A spin-4 Bose gas with collision energies 0, 9, 4, 6, 5: bounds for all particle numbers

N bosons of spin f = 4 share one spatial mode, so each has 9 states. With n_F the number of pairs of total spin F = 0, 2, 4, 6, 8,
H = 9 n₂ + 4 n₄ + 6 n₆ + 5 n₈.
Bound the ground-state energy E_N for every N, and the energy per pair e = lim 2E_N/N².

Bounds are rounded outwards (lower ones down, upper ones up).

The energy per pair is linear in the fractions x_F of pairs with each F, and any condensate bounds it from above. In one Zeeman state the x_F are squared Clebsch–Gordan coefficients, and the energies are about 5 for |4⟩, 5.467 for |3⟩, 4.940 for |2⟩, 5.898 for |1⟩ and 5.062 for |0⟩. The lowest has x = (0, 0, 45/143, 14/55, 28/65). Among all superpositions of two Zeeman states, the following have the two lowest interior minima. The state √p |3⟩ + √(1 − p) |−3⟩ has at most (82/15) p² + (82/15) (1 − p)² + 7.7634 p(1 − p), which is at most 4.675 at p = 1/2. The state √p |2⟩ + √(1 − p) |−2⟩ has at most (3532/715) p² + (3532/715) (1 − p)² + 8.8833 p(1 − p), which is at most 4.691 at p = 1/2. Varying all 9 amplitudes gives e ≤ 4.621, with x ≈ (0.11111, 0, 0.22844, 0.40404, 0.25641).

For k = 1, …, 8, the rank-k multipole's square, N + 2 Σ R_k(F) n_F with the 6j symbol R_k(F) = 9{4 4 F; 4 4 k}, isn't negative. So G_k = Σ R_k(F) x_F ≥ −1/(N − 1), which tends to 0. Minimizing over the x_F under such conditions bounds e from below. Start from e ≥ 0 at x₀ = 1, and each time impose the violated one that gains most. Bounds come from the unrounded minima.
1. G₅ = (−572 x₀ + 247 x₂ − 166 x₄ + 241 x₆ + 16 x₈)/572 is −1 there. Imposing G₅ ≥ 0 gives e ≥ 4.221, at x₀ = 241/813 and x₆ = 572/813. In its place, G₇ (which was −1.0) would give 2.874, G₁ (which was −1.0) would give 2.777 and G₃ (which was −1.0) would give 2.713.
2. G₃ = (−770 x₀ − 167 x₂ + 365 x₄ − 119 x₆ + 196 x₈)/770 is −0.405 there. Imposing G₃ ≥ 0 gives e ≥ 4.608, at x₀ ≈ 0.104, x₄ ≈ 0.385 and x₆ ≈ 0.511. In its place, G₇ (which was −0.26) would give 4.521, G₁ (which was −0.26) would give 4.387 and G₂ (which was −0.065) would give 4.292.
3. G₁ = (−20 x₀ − 17 x₂ − 10 x₄ + x₆ + 16 x₈)/20 is −0.271 there. Imposing G₁ ≥ 0 gives e ≥ 4.620, at x₀ = 1/9, x₄ = 98/429, x₆ = 40/99 and x₈ = 10/39. In its place, G₂ (which was −0.22) would give 4.620.
All 8 now hold. As Σ x_F = 1,
9 x₂ + 4 x₄ + 6 x₆ + 5 x₈ = 1982/429 + (391/108) G₅ + (3353/3510) G₃ + (127/2860) G₁ + (199/65) x₂,
so for every N, (1982/429) N(N − 1) − (1982/429) N ≤ 2E_N ≤ 4.621 N(N − 1).

Before rounding, the two sides agree within 10⁻⁵, so no condensate beats the best one found by more than that, while the mean over all pair states is 244/45. Unrounded, the best condensate has G₁ ≈ 0, G₂ ≈ 0, G₃ ≈ 0, G₄ ≈ 0.23, G₅ ≈ 0, G₆ ≈ 0.28, G₇ ≈ 0, G₈ ≈ 0.14.

At finite N, the bounds on E_N are:
N | ≥ (same certificate) | ≥ (linear program at this N) | ≤ (diagonalization) | ≤ (condensate)
6 | 55.4 | 55.4 | 57.6 | 69.4
8 | 110.8 | 110.8 | 114.7 | 129.4
9 | 145.5 | 145.5 | 152.4 | 166.4
12 | 277.2 | 277.2 | 285.1 | 305.0
16 | 517.4 | 517.4 | 529.7 | 554.6